Extended Bose–Hubbard model on the stacked triangular lattice at filling 1

Each site of the infinite stacked triangular lattice (triangular layers directly above one another) holds any number of bosons, n = b†b. A site has 6 in-plane bonds and 2 interlayer bonds.
H = −Σ_in-plane K_ij − ¼ Σ_interlayer K_ij + (3/2) Σ_in-plane n_i n_j + (3/8) Σ_interlayer n_i n_j + Σ u_i, with K_ij = b_i†b_j + h.c. and u = 15n(n − 1).
Bound e, the lowest energy per site at mean density ⟨n⟩ = 1.

Bounds and percentage ranges are rounded outwards (lower ends down, upper ends up), and the tail's coefficients down. Gaps and other percentages come from the printed numbers.

Anderson's bound writes H as a sum of overlapping cluster Hamiltonians h, each at least its lowest level. A chemical potential handles the density: replacing u by v = u − 10n shifts e by −10. Each h conserves N = Σ n, so small N can be diagonalized (levels at or near the minimum are rounded down, to certified floors). For the tail of large N, h is bounded by a sum of one-site floors, since ±K_ij ≤ n_i + n_j, and n_i n_j ≥ 0.
An in-plane bond has h = −K₁₂ + (3/2)n₁n₂ + (2/13)(v₁ + v₂). On |1, 1⟩, |2, 0⟩ (symmetrized) it is [−41/26, −2; −2, 20/13]. For N = 0…3 the lowest levels are 0, −2.538, −2.5543, 0.65. For whole n the floor is (30/13)n² − (63/13)n ≥ 3n − 84/13 on each end, so h ≥ 3N − 168/13, which is at least −0.9231 from N = 4 on.
An interlayer bond has 1/4 times the h of an in-plane bond.
So e ≥ 10 + 3 × (−2.5543) − 0.6386 ≥ 1.698.

For the star of bonds around a site, let h be 0.65u − 12.9n at the centre, plus the mean of 0.33u − 7.36n − 3K + 4.5n n_centre over its 6 in-plane neighbours, plus the mean of 0.02u − 0.4n − 0.25K + 0.375n n_centre over its 2 interlayer neighbours. For N = 0…12 the lowest levels are 0, −13.03, −14.027, −14.839, −15.505, −16.038, −16.431, −16.65, −16.6964, −16.6965, −16.484, −16.201, −15.798, and none is below −15.285 from there to N = 28. For whole n the floor is 9.75n² − 25.9n ≥ 1.6n − 17.75 on the centre, 0.825n² − 2.5517n ≥ 1.6n − 5.0301 on each of 6 tips and 0.15n² − 0.475n ≥ 1.6n − 7.175 on each of 2 tips, so h ≥ 1.6N − 62.2806, which is at least −15.8806 from N = 29 on. The stars add up to H with u replaced by u − 20.66n, so e ≥ 20.66 − 16.6965 ≥ 3.963.

Trial states bound e from above. The best Gutzwiller product of one-site states that was found has probabilities P(0), P(1), … ≈ 0.060, 0.881, 0.059, <0.001, … with |⟨b⟩| = 0.56. From its unrounded amplitudes, on-site energy 1.801, neighbours' interaction 4.875 and hopping −2.036 give e ≤ 4.640. Products of clusters of 2 sites, holding 1/6 of the in-plane bonds, give 4.597. Those of 3 sites, holding 1/3 of the in-plane bonds, give 4.547. Those of 4 sites, holding 5/12 of the in-plane bonds, give 4.520. A pair gas starts from n = 1 everywhere, with energy 4.875. Exciting a bond to (|2, 0⟩ + |0, 2⟩)/√2 costs Δ = 57/2 and 237/8, with matrix element τ = 2 and 1/2 on in-plane and interlayer bonds. Let ψ be the square root of a distribution that excites disjoint bonds with weight y² each, y = 0.067 and 0.016. As ψ ≥ 0 and no off-diagonal element of H is positive, other hops can be dropped, and a bond that is excited with probability w adds at most w(Δ − 2τ/y). The monomer–dimer recursion gives w ≥ 0.004275 and 0.0002428. With 3 and 1 bonds per site that adds at most −0.408, so e ≤ 4.467.

In the table, a cluster's bonds first have equal weights within a class, each with its share of its ends. Then each u, n, K_ij and n_i n_j gets its own weight. The chemical potential is optimized for every entry. Sectors up to the listed N (lower for a row's smaller clusters) are certified one by one, on symmetric states, which hold the lowest level by Perron–Frobenius. A star's rim is the bonds among its tips. An asterisk means that the tail's floor is reached, so a higher N could do better. The stars worked out above go to a higher N than their row, and prove more. Gaps from the reweighted bounds to 4.467 are relative to T = 0.781, the size of the retained hopping energy in the pair gas.
clusters | sites | N ≤ | states in the largest sector | e ≥ (equal) | e ≥ (reweighted) | gap | seconds
bonds | 2, 2 | 24 | 13 | 1.698 | 1.698 | 355% | 0.1
triangles + interlayer bonds | 3, 2 | 7 | 8 | 2.748 | 2.750 | 220% | 0.05
two triangles on one bond + interlayer bonds | 4, 2 | 10 | 91 | 3.114 | 3.182 | 165% | 0.3
stars | 9 | 27 | 87883 | 3.870 | 3.962* | 65% | 140
stars with their rims | 9 | 17 | 59171 | 2.946* | 3.530* | 120% | 28

For the stars, leaving the weights of n or of u unoptimized gives 3.924 or 3.870. With all weights free, also making equivalent sites agree on every P(n) up to n = 4 gives 3.967. Thus 3.967 ≤ e ≤ 4.467, and the Gutzwiller bound is too high by 22% to 87% of T.

With the hopping scaled by s, using reweighted two triangles on one bond + interlayer bonds:
s | e ≥ | Gutzwiller e ≤ | its largest |⟨b⟩|
1/4 | 4.790 | 4.875 | 0
1/2 | 4.502 | 4.875 | 0
3/4 | 3.967 | 4.875 | 0
5/4 | 2.188 | 3.953 | 0.72
3/2 | 1.040 | 3.021 | 0.79
2 | −1.544 | 0.757 | 0.87
As e is concave in s, the true hopping energy at s = 1 is at least (−1.544 − 4.467)/1 = −6.011 and at most (4.467 − 4.79)/0.75 < −0.430.